Classical Heisenberg spins on the ruby lattice, with J₁, J₂, J₄ and J₅

The infinite ruby lattice has sites (−1,−1), (2,−1), (1,1), (3,1), (−1,2), (1,3), repeated with periods (5,0) and (0,5), with metric R² = x² + xy + y². Each site has a classical unit vector S in three dimensions, and H = Σ J Sᵢ·Sⱼ, counting each pair once, with couplings labelled by symmetry class.

class | R² | example | pairs per site
1 | 3 | (2,−1) to (1,1) | 1
2 | 4 | (1,1) to (3,1) | 1
4 | 9 | (−2,1) to (1,1) | 1
5 | 12 | (−1,−1) to (1,1) | 1/2

Bound the ground-state energy per site, E₀, for (J₁, J₂, J₄, J₅) = (4, 1, 1, −1), (−8, 4, −1, −1), (−5, 1, 2, 2) and (10, 1, −1, 3).

The Luttinger–Tisza method relaxes |S| = 1 on every site to ⟨|S|²⟩ = 1 on average. The energy is then a quadratic form in Fourier modes, so E₀ ≥ min λ(k), where λ is the lowest eigenvalue of Λ = ½ Σ J e^(ik·r), summed over the separations r from one sublattice to another. Here k·r = ux + vy, and the sublattices are those of (1,1), (1,3), (3,1), (2,−1), (−1,2) and (−1,−1). The nonzero upper entries are
Λ₁₂ = Λ₅₆ = (1/2)J₂ e^(2iv) + (1/2)J₄ e^(−3iv)
Λ₁₃ = Λ₄₆ = (1/2)J₂ e^(2iu) + (1/2)J₄ e^(−3iu)
Λ₁₄ = Λ₃₆ = (1/2)J₁ e^(i(u−2v))
Λ₁₅ = Λ₂₆ = (1/2)J₁ e^(i(−2u+v))
Λ₁₆ = (1/2)J₅ e^(i(−2u−2v))
Λ₂₃ = Λ₄₅ = (1/2)J₂ e^(i(2u−2v)) + (1/2)J₄ e^(i(−3u+3v))
Λ₂₄ = Λ₃₅ = (1/2)J₁ e^(i(u+v))
Λ₂₅ = (1/2)J₅ e^(i(−2u+4v))
Λ₃₄ = (1/2)J₅ e^(i(4u−2v))

Symmetric points of the zone, with some exact eigenvalues, are:
k₁ = (0°, 0°): (J₁ − J₂ − J₄ − J₅)/2 (×2), (J₅ − J₁ − J₂ − J₄)/2 (×2), (2J₂ + 2J₄ − 2J₁ − J₅)/2, (2J₁ + 2J₂ + 2J₄ + J₅)/2
k₂ = (36°, 0°): (J₁ − J₂ − J₄ − J₅)/2, (J₅ − J₁ − J₂ − J₄)/2, and four more
k₃ = (−24°, 24°): (2J₄ − 2J₁ − J₂ − J₅)/2, (2J₁ − J₂ + 2J₄ + J₅)/2, and four more

For (4, 1, 1, −1), in terms of each class's mean C = ⟨Sᵢ·Sⱼ⟩, the energy per site is E = 4C₁ + C₂ + C₄ − (1/2)C₅ ≥ −13/2. A squared sum of the spins a, b, c, … of a cluster is never negative, and averaging it over the cluster's symmetry images constrains these means. Brackets give the classes of its pairs.
On the equilateral triangle a (1,1), b (3,1), c (1,3) [all pairs in class 2], ⟨|a + b + c|²⟩ = 3 + 6C₂, so L₁ = 1 + 2C₂ ≥ 0.
On the rectangle a (−1,−1), b (2,−1), c (−2,1), d (1,1) [ac, bd in class 1; ab, cd in 4; ad, bc in 5], ⟨|b + d − a − c|²⟩ = 4 + 4C₁ − 4C₄ − 4C₅, so L₂ = 1 + C₁ − C₄ − C₅ ≥ 0.
On a (2,−1), b (−2,1), c (1,1), d (−1,2) [ac, bd, cd in 1; ad, bc in 4; ab in 5], ⟨|a + b + 2c + 2d|²⟩ = 10 + 16C₁ + 8C₄ + 2C₅, so L₃ = 5 + 8C₁ + 4C₄ + C₅ ≥ 0. So E + 7/2 = (1/2)L₁ + (2/3)L₂ + (5/12)L₃ + (1/4)(1 − C₅) ≥ 0.
In floating point, λ = −7/2, −7/2, −3 at the symmetric points. The least found is −7/2, at k₁ and k₂.
Coplanar spins at azimuth k·r + φ on the site at r (one φ for each sublattice), with k = (0°, 0°), φ = (0°, −120°, 120°, 120°, −120°, 0°), all at polar angle 90° (as whenever none is given), have C = (−1/2, −1/2, −1/2, 1) and E = −7/2. So E₀ = −7/2. Relative to the size of the upper bound, the gaps were 86% (bonds) and 0 (squares). The lower bound used only ⟨|S|²⟩ = 1, so it holds for every mode. The uniform mode has eigenvalue 11/2, so at magnetization M, E ≥ −7/2 + 9M², and a field h ≥ 18, which adds −hM, saturates the spins.

For (−8, 4, −1, −1), E = −8C₁ + 4C₂ − C₄ − (1/2)C₅ ≥ −27/2. Better, E + 23/2 = 2L₁ + 8(1 − C₁) + (1 − C₄) + (1/2)(1 − C₅) ≥ 0.
Here λ = −11/2, −11.0270, −23/2 at the symmetric points. The least found is −23/2, at k₃.
Coplanar spins with k = (48°, 24°), φ = (0°, 72°, 144°, 0°, 72°, 144°) have C = (1, −1/2, 1, 1) and E = −23/2. So E₀ = −23/2. The gaps were 17% (bonds) and 0 (squares).

For (−5, 1, 2, 2), E = −5C₁ + C₂ + 2C₄ + C₅ ≥ −9.
On (−2,1), (1,1), (−1,2) [ac, bc in 1; ab in 4], L₄ = ⟨|a + b − c|²⟩ = 3 − 4C₁ + 2C₄ ≥ 0.
On the sites of L₂, ⟨|a − b − c + d|²⟩ = 4 − 4C₁ − 4C₄ + 4C₅, so L₅ = 1 − C₁ − C₄ + C₅ ≥ 0. So E + 5 = (1/2)L₁ + (7/6)L₄ + (1/3)L₅ + (2/3)(1 + C₅) ≥ 0.
Here λ = −5, −5, −4.3295 at the symmetric points. The least found is −5, at k₁ and k₂.
Coplanar spins with k = (0°, 0°), φ = (0°, −120°, 120°, −60°, 60°, 180°) have C = (1/2, −1/2, −1/2, −1) and E = −5. So E₀ = −5. The gaps were 80% (bonds) and 0 (squares).

For (10, 1, −1, 3), E = 10C₁ + C₂ − C₄ + (3/2)C₅ ≥ −27/2. Better, E + 13 = (1/2)L₁ + 10(1 + C₁) + (1 − C₄) + (3/2)(1 + C₅) ≥ 0.
Here λ = −23/2, −12.8459, −13 at the symmetric points. The least found is −13, at k₃.
Coplanar spins with k = (48°, 24°), φ = (0°, 72°, 144°, 180°, −108°, −36°) have C = (−1, −1/2, 1, −1) and E = −13. So E₀ = −13. The gaps were 3.8% (bonds) and 0 (squares).